Bounds on the magnetization of the Hubbard model with exchange on the kagome strip at n = 9/10

Spin-½ electrons move on an infinite one-dimensional lattice with sites A, B, C, D and E in each cell. Each cell's bonds, with the far end's cell offset in brackets, are of three types:
  α (spokes): A–B, A–C, A–D, A–E
  β (edges): B–D, C–E
  γ (edges): D–B(1), E–C(1)
Coordination numbers are 4 for A, and 3 for B, C, D and E.

  H = Σ_bonds [−t T_ij + J S_i·S_j] + Σ_sites U d_i,

with T_ij = Σ_σ (c†_iσ c_jσ + h.c.), n_i = n_i↑ + n_i↓, d_i = n_i↑ n_i↓ and S_i the spin at i. Here t = 1, J = 1 and U = 8. There are n = 9/10 electrons per site, or 9/2 per cell. Let m be twice the total Sᶻ per site, and e(m) the lowest energy per site at that m. How large can m be in a ground state, with and without a field term −b m?

Bounds are rounded outwards (lower ones down, upper ones up), and the lines' intercepts down; a tiny safety margin can shift even round values. Percentages come from the printed numbers, and the percentage of saturation is rounded up.

Lower bounds come from Anderson's argument. In a symmetry-averaged state equivalent terms have equal means, so one cell of H − μ Σ n_i − 2bSᶻ has the same mean as any cluster operator h with the same total coefficient for each type of term. That mean is at least the lowest level of h over all particle numbers. The equivalent sites are B ~ C ~ D ~ E. The coefficients are optimized on the sites A0 B0 D0 B1, and then on A0 B0 C0 D0 E0 B1 C1, there with T_ij and S_i·S_j allowed on further pairs, in 2 s a point. Sites are named by position, so B1 is site B of cell 1. Upper bounds are from matrix-product states of bond dimension up to 56. The gap between the two is given relative to the energy 0.997 that the lowest trial state gains over uncorrelated sites, filled at random so as to minimize just the on-site terms. These have energy 0.

At m = 1/10, with sites numbered from 1 as listed, the coefficients on four sites, at μ = 2.01 and b = 0.17, round to
  h = −1.4 T_12 − 2.6 T_13 − 2 T_23 − 2 T_34 + S_1·S_2 + 3 S_1·S_3 + 2 S_2·S_3 + 2 S_3·S_4 + 8 d_1 + 7.7 d_2 + 19.1 d_3 + 5.2 d_4 − 2.01 n_1 − 2.69 n_2 − 4.93 n_3 − 0.42 n_4 − 0.34 Sᶻ_1 − 0.11 Sᶻ_2 − 1.12 Sᶻ_3 − 0.13 Sᶻ_4.
With 0, 1, 2, … electrons the lowest levels are about 0.00, −8.36, −14.40, −15.341, −15.341, −10.87, −4.95, 3.88, 19.90. The proved minimum gives e ≥ [−15.3412 + 2.01 × 4.5 + 0.17 × 0.5]/5 ≥ −1.243. A separate certificate, not shown, has less rounded coefficients, and its own minimum over all particle numbers gives −1.242.

At m = 7/10, the coefficients on four sites, at μ = 0.78 and b = 2.25, round to
  h = −1.57 T_12 − 2.43 T_13 − 2 T_23 − 2 T_34 + 2.02 S_1·S_2 + 1.98 S_1·S_3 + 2 S_2·S_3 + 2 S_3·S_4 + 8 d_1 + 7.74 d_2 + 18.73 d_3 + 5.53 d_4 − 0.78 n_1 − 0.29 n_2 − 1.99 n_3 − 0.84 n_4 − 4.5 Sᶻ_1 − 5.74 Sᶻ_2 − 9.26 Sᶻ_3 − 3 Sᶻ_4.
The levels are about 0.00, −9.31, −12.29, −13.145, −13.150, −7.88, −1.15, 9.88, 32.20. The proved minimum gives e ≥ [−13.1501 + 0.78 × 4.5 + 2.25 × 3.5]/5 ≥ −0.354. A separate certificate with less rounded coefficients gives −0.353.

The table's other lower bounds, including all those on 7 sites, come from separate certificates that are not shown. Unless stated otherwise, what follows uses the better lower bound in each row. Full polarization is m = 9/10. Each certificate holds at every m, as a line of slope b below e(m).
m | lower bound, 4 sites | lower bound, 7 sites | upper bound | gap | the better bound's line
0 | −1.249 | −1.149 | −0.997 | 15% | −1.149
1/10 | −1.242 | −1.141 | −0.977 | 16% | −1.16 + 0.186m
3/10 | −1.135 | −1.036 | −0.876 | 16% | −1.365 + 1.095m
1/2 | −0.799 | −0.720 | −0.639 | 8.1% | −1.586 + 1.732m
7/10 | −0.353 | −0.328 | −0.287 | 4.1% | −1.837 + 2.155m
9/10 | 0.112 | 0.112 | 0.114 | 0.20% | –
At full polarization any large enough b will do, so no line is listed.

Without a field, no line may lie above a trial energy at the ground state's m. Here the state with m = 0 reaches −0.997, so m ≤ (−0.997 + 1.365)/1.095 ≤ 0.34. That is 38% of saturation at most. By convexity and spin reversal e(0) is the minimum, so full polarization costs at least 0.112 + 0.997 = 1.109 and at most 0.114 + 1.149 = 1.263 per site. To beat the state with m = 7/10, saturation needs b ≥ (0.112 + 0.287)/0.2 ≥ 1.995.

In a field, m minimizes e − bm. A line a + sm and a trial value Φ of e − bm then require a + (s − b)m ≤ Φ.
  At b = 0.4 the state with m = 1/10 reaches −1.017, so m ≤ (−1.017 + 1.586)/(1.732 − 0.4) ≤ 0.43.
  At b = 0.9 the state with m = 3/10 reaches −1.146, so m ≤ (−1.146 + 1.586)/(1.732 − 0.9) ≤ 0.53.
  At b = 1.3 the state with m = 1/2 reaches −1.289, so m ≥ (−1.289 + 1.160)/(0.186 − 1.3) ≥ 0.11 and m ≤ (−1.289 + 1.837)/(2.155 − 1.3) ≤ 0.65.
  At b = 1.7 the state with m = 1/2 reaches −1.489, so m ≥ (−1.489 + 1.160)/(0.186 − 1.7) ≥ 0.21 and m ≤ (−1.489 + 1.837)/(2.155 − 1.7) ≤ 0.77.

Convexity also brackets the field that holds a given m between chords (lower limits under 0.01 are left out):
  m = 1/10: b ≤ (−0.639 + 1.141)/0.4 ≤ 1.26
  m = 3/10: b ≤ (−0.287 + 1.036)/0.4 ≤ 1.88
  m = 1/2: b ≥ (−0.720 + 0.876)/0.2 ≥ 0.78 and b ≤ (0.114 + 0.720)/0.4 ≤ 2.09
  m = 7/10: b ≥ (−0.328 + 0.639)/0.2 ≥ 1.55 and b ≤ (0.114 + 0.328)/0.2 ≤ 2.21